A moment hierarchy for Fe₁₄ as a ring of 14 with second-neighbour bonds

All 14 sites are Fe³⁺ (s = 5/2). H = Σ J Sᵢ·Sⱼ over 28 bonds (model values, cm⁻¹):
J = 20 on 1–3, 1–13, 2–4, 2–14, 3–5, 4–6, 5–7, 6–8, 7–9, 8–10, 9–11, 10–12, 11–13, 12–14
J = 10 on 1–2, 1–14, 2–3, 3–4, 4–5, 5–6, 6–7, 7–8, 8–9, 9–10, 10–11, 11–12, 12–13, 13–14
It has 7.8×10¹⁰ states and 28 site symmetries. Enclose its ground-state energy E₀.

Bounds are rounded outwards (lower ones down, upper ones up), and μ is rounded up. Gaps and percentages come from the printed bounds.

Luttinger–Tisza. The matrix J has det(x − J) = (x − 20)(x − 60)(x³ + 30x² − 400x + 1000)²(x³ + 10x² − 1600x − 29000)². Its lowest eigenvalue is about −40.489 (2-fold), so J + μ ⪰ 0 for μ = 40.49. Then H + ½Σ μSᵢ² is a sum of squares, and E₀ ≥ −½Σ μ s(s+1) = −½(14×40.49×8.75) ≥ −2480.1. With s² instead, unentangled states have ⟨H⟩ ≥ −1771.5.

Or split H into solvable pieces and their symmetry images, and add up the minima. S(A) sums the spins on the sites A:
  7.5 S₁·S(3,13) ≥ −7.5×(5/2)×(5 + 1) = −112.5 [14 images]
  2.5 S(1,2,3)² ≥ 2.5×(1/2)×(3/2) = 1.875 [14 images]
Pairs in several pieces get their full J: 2×5 = 10 on 1–2; 2×7.5 + 5 = 20 on 1–3 (and pairs equivalent by symmetry). Subtract the squares' s(s+1) terms, 105×8.75 = 918.75. So E₀ ≥ −14×112.5 + 14×1.875 − 918.75 = −2467.5. Luttinger–Tisza's optimum would make 7.5 S₁·S(3,13) ≈ −118.3, below its minimum.

Matrix-product states of spin 0 keeping 10, 30, 100 and 300 multiplets (23 s) certify E₀ ≤ −1896.8, −2013.1, −2035.6 and −2038.1. From below, minimize ⟨H⟩ over moments that obey ⟨O†O⟩ ≥ 0 for O in a growing span of operators, and two commutator conditions that any ground state meets. Quadratics are Sᵢ·Sⱼ, Sᵢ×Sⱼ and the symmetric traceless tensors SᵢᵃSⱼᵇ (also with i = j). Gaps are relative to the best trial energy, −2038.1:
  the identity and the 14 spins, which is Luttinger–Tisza with the best μ (7 moments, <0.1 s): E₀ ≥ −2480.0, gap 22%
  + quadratics on the 28 bonds (77 moments, <0.1 s): E₀ ≥ −2085.7, gap 2.3%
  + quadratics on 56 pairs within distance 2 (168 moments, 0.2 s): E₀ ≥ −2079.5, gap 2.0%
  + quadratics on all 91 pairs (194 moments, 0.3 s): E₀ ≥ −2063.9, gap 1.3%
  + ⟨[H, Sᵢ·Sⱼ×Sₖ]⟩ = 0 (194 moments, 0.2 s): E₀ ≥ −2063.1, gap 1.2%
  + ⟨[O†, [H, O]]⟩ ≥ 0 (194 moments, 0.9 s): E₀ ≥ −2058.4, gap 1.0%
  + Sᵢ(Sⱼ·Sₖ) and Sᵢ·Sⱼ×Sₖ on connected sites (1063 moments, 4 s): E₀ ≥ −2044.4, gap 0.31%
So −146.03 ≤ E₀/14 ≤ −145.57. Entanglement gains at least −1771.5 + 2038.1 = 266.6 cm⁻¹, and the enclosure's width, 6.3, is 2.4% of that.

The quadratics gain 416.1 in reaching −2063.9. That bound falls to −2098.9 (8% of the gain lost) without Sᵢ·Sⱼ, falls to −2374.4 (75% of the gain lost) without Sᵢ×Sⱼ and barely changes without the tensors.

Uncertified mean ⟨Sᵢ·Sⱼ⟩ in the last relaxation (trial state in brackets):
  distance 1: −1.39 (−1.39) on 14 pairs like 1–2, −6.61 (−6.58) on 14 pairs like 1–3
  distance 2: 3.43 (3.44) on 14 pairs like 1–4, 3.73 (3.71) on 14 pairs like 1–5
  distance 3: −4.84 (−4.85) on 14 pairs like 1–6, −1.31 (−1.31) on 14 pairs like 1–7
  distance 4: 5.22 (5.23) on 7 pairs like 1–8
The pieces' gap of 21% arises as the trial state's unrounded correlations give 7.5 S₁·S(3,13) ≈ −99 against −112.5 and 2.5 S(1,2,3)² ≈ 19 against 1.875.

With ⟨H⟩ at most the trial energy, quadratics and commutators certify that in any ground state ⟨Sᵢ·Sⱼ⟩, averaged over the 14 pairs like 1–2, is in [−1.62, −1.13], out of [−8.75, 6.25]. Likewise S(S+1) ≤ 5.9, so the total spin is at most 1.